Heat-bath dynamics of an Ising chain with second-neighbour coupling

Each site of an infinite chain has a spin + or −. A configuration's weight has a factor 4 for each pair of equal neighbours, 2/3 for each equal pair at distance 2 and 2 for each + spin. At rate 1 each site is redrawn given all the others. Bound the generator's gap Δ in equilibrium.

All bounds are rounded outwards (lower ones down, upper ones up), and net rates are rounded down. The percentage width comes from the printed bounds.

Minus the generator is H = Σhᵢ, with projectors hᵢ = 1 − (conditional average over site i). In each context, with a dot for that site, the odds of +:− are
128:9 in ++·++
32:1 in ++·+− −+·++
8:9 in ++·−+ +−·++
2:1 in ++·−− +−·+− −+·−+ −−·++
1:18 in +−·−+
1:8 in +−·−− −−·−+
72:1 in −+·+−
9:2 in −+·−− −−·+−
9:32 in −−·−−

Path coupling gives Δ ≥ κ if a one-site difference between two copies always heals faster, by κ, than it spreads. It spreads to a neighbour at the difference of that neighbour's two flip rates. The worst contexts, one for each net rate:
context | healing rate | spreading rates at offsets −2,−1,1,2 | net
+++−·+−−− | 1 | 10/51, 1080/2329, 270/451, 5/33 | −0.410
−+−−·−−+− | 1 | 5/33, 5/9, 5/9, 5/33 | −41/99
+++−·+−−+ | 1 | 10/51, 1080/2329, 270/451, 10/51 | −0.455
++−−·−−+− | 1 | 10/51, 5/9, 5/9, 5/33 | −0.459
++−−·−−++ | 1 | 10/51, 5/9, 5/9, 10/51 | −77/153
So it fails.

H² is H plus anticommutators, and only nearby ones can be negative. They obey {hᵢ,hⱼ} ≥ −c(hᵢ + hⱼ), with c the largest canonical correlation below 1 between the two sites, given the rest. The leading cases at each distance, one for each nonzero value:
context | joint weights | c²
++··++ | [[1024,72], [72,81]] | 77760²/(1096·153·1096·153) = 1166400/5424241
++··+− | [[256,8], [18,9]] | 2160²/(264·27·274·17) = 3600/25619
++··−+ | [[32,36], [1,18]] | 540²/(68·19·33·54) = 450/3553
++··−− | [[32,16], [1,8]] | 240²/(48·9·33·24) = 50/297
+−··−+ | [[2,1], [1,8]] | 15²/(3·9·3·9) = 25/81
+−··−− | [[18,4], [9,32]] | 540²/(22·41·27·36) = 150/451
−−··−− | [[81,18], [18,64]] | 4860²/(99·82·99·82) = 72900/203401
++·−·++ | [[16,18], [18,9]] | 180²/(34·27·34·27) = 100/2601
++·−·+− | [[8,4], [9,2]] | 20²/(12·11·17·6) = 50/1683
++·−·−+ | [[8,144], [9,72]] | 720²/(152·81·17·216) = 100/8721
++·−·−− | [[8,64], [9,32]] | 320²/(72·41·17·96) = 400/18819
−+·−·+− | [[18,9], [9,2]] | 45²/(27·11·27·11) = 25/1089
−+·−·−− | [[18,144], [9,32]] | 720²/(162·41·27·176) = 200/12177
−−·−·−− | [[9,72], [72,256]] | 2880²/(81·328·81·328) = 1600/136161
So c ≤ 270/451 and 10/51 at distances 1 and 2: H² ≥ (1 − 2Σc)H has coefficient −0.589 and fails.

The transfer matrix on ++, +−, −+, −− is [[16,3,0,0], [0,0,4,12], [24,2,0,0], [0,0,6,8]]/3. From 81x⁴ − 648x³ + 1080x² − 720x − 1600 = 0 its top eigenvalue is 6.153, with left vector (1, 0.1736, 0.1024, 0.1992) and right (1, 0.8192, 1.389, 0.7970). Unrounded, these give P(+++) = 0.6006, P(++−) = 0.0923, P(+−+) = 0.0362, P(+−−) = 0.0623, P(−++) = 0.0923, P(−+−) = 0.0063, P(−−+) = 0.0623, P(−−−) = 0.0477.

Upper bounds. A test function Σₓe^(ikx)uₓ gives Δ ≤ f/S, its Dirichlet form over its variance, per site. Below, [w] is 1 where the string w occurs and 0 elsewhere. For u = spin at k = 0, f sums probability × rate × |change|² over one direction of each move that contributes: ++(−→+)++ 0.0317 × 128/137 × 4; ++(−→+)+− 0.00217 × 32/33 × 4; ++(−→+)−+ 0.0331 × 8/17 × 4; ++(−→+)−− 0.0253 × 2/3 × 4; −+(−→+)++ 0.00217 × 32/33 × 4; −+(−→+)+− 0.000148 × 72/73 × 4; −+(−→+)−+ 0.00226 × 2/3 × 4; −+(−→+)−− 0.00173 × 9/11 × 4; +−(−→+)++ 0.0331 × 8/17 × 4; +−(−→+)+− 0.00226 × 2/3 × 4; +−(−→+)−+ 0.0153 × 1/19 × 4; +−(−→+)−− 0.0117 × 1/9 × 4; −−(−→+)++ 0.0253 × 2/3 × 4; −−(−→+)+− 0.00173 × 9/11 × 4; −−(−→+)−+ 0.0117 × 1/9 × 4; −−(−→+)−− 0.00896 × 9/41 × 4. S is the Fourier sum of the covariances at all distances, and both come from unrounded values. The best few distinct bounds from each length of string, with k the best multiple of π/2 or π/3 for each u:
u | mean | covariance at distance 0, 1, … | k | S | f | Δ ≤
spin | 0.583 | 0.660, 0.266, 0.0419 | 0 | 1.23 | 0.440 | 0.358
[++] | 0.693 | 0.213, 0.121, 0.0406 | 0 | 0.5315 | 0.2067 | 0.389
[−−] | 0.110 | 0.0979, 0.0356, 0.00856 | 0 | 0.182 | 0.0922 | 0.507
[+++] | 0.601 | 0.240, 0.160, 0.0906 | 0 | 0.799 | 0.349 | 0.437
[−−−] | 0.0477 | 0.0454, 0.0184, 0.00668 | 0 | 0.0980 | 0.0655 | 0.669
[++++] | 0.521 | 0.250, 0.180, 0.120, 0.0681 | 0 | 1.03 | 0.492 | 0.478
Optimizing u on 3, 4, 5, 7, 9 sites (4, 8, 16, 64, 256 parameters, 0.4 s) gives Δ ≤ 0.3561, 0.35400, 0.35379, 0.35378, 0.35378 at k = 0.

Lower bounds. Let εₘ be the least nonzero level of m consecutive terms with the worst fixed boundary. Terms more than 2 apart commute, so their products are ≥ 0, and ‖h‖ ≤ 1. Squaring the block and adding its translates, as Knabe did, then gives Δ ≥ (mεₘ − 2²)/(m − 2), which no length below makes positive. A semidefinite program also finds a γ for which H² − γH splits into positive m-term pieces and positive distant products, so Δ ≥ γ.
m | largest matrix | εₘ ≥ | that boundary | unknowns in the program | γ | seconds
3 | 8 | 0.3729 | +−…−+ | 96 | 0.3443 | 0.06
4 | 16 | 0.3766 | +−…−+ | 448 | 0.3516 | 0.1
5 | 32 | 0.3750 | ++…++ | 1920 | 0.35358 | 2
6 | 64 | 0.3665 | ++…++ | – | not run | 0.04
7 | 128 | 0.3622 | ++…++ | – | not run | 0.1
8 | 256 | 0.3597 | ++…++ | – | not run | 0.5

So 0.35358 ≤ Δ ≤ 0.35378, a width of 0.057% of the upper bound.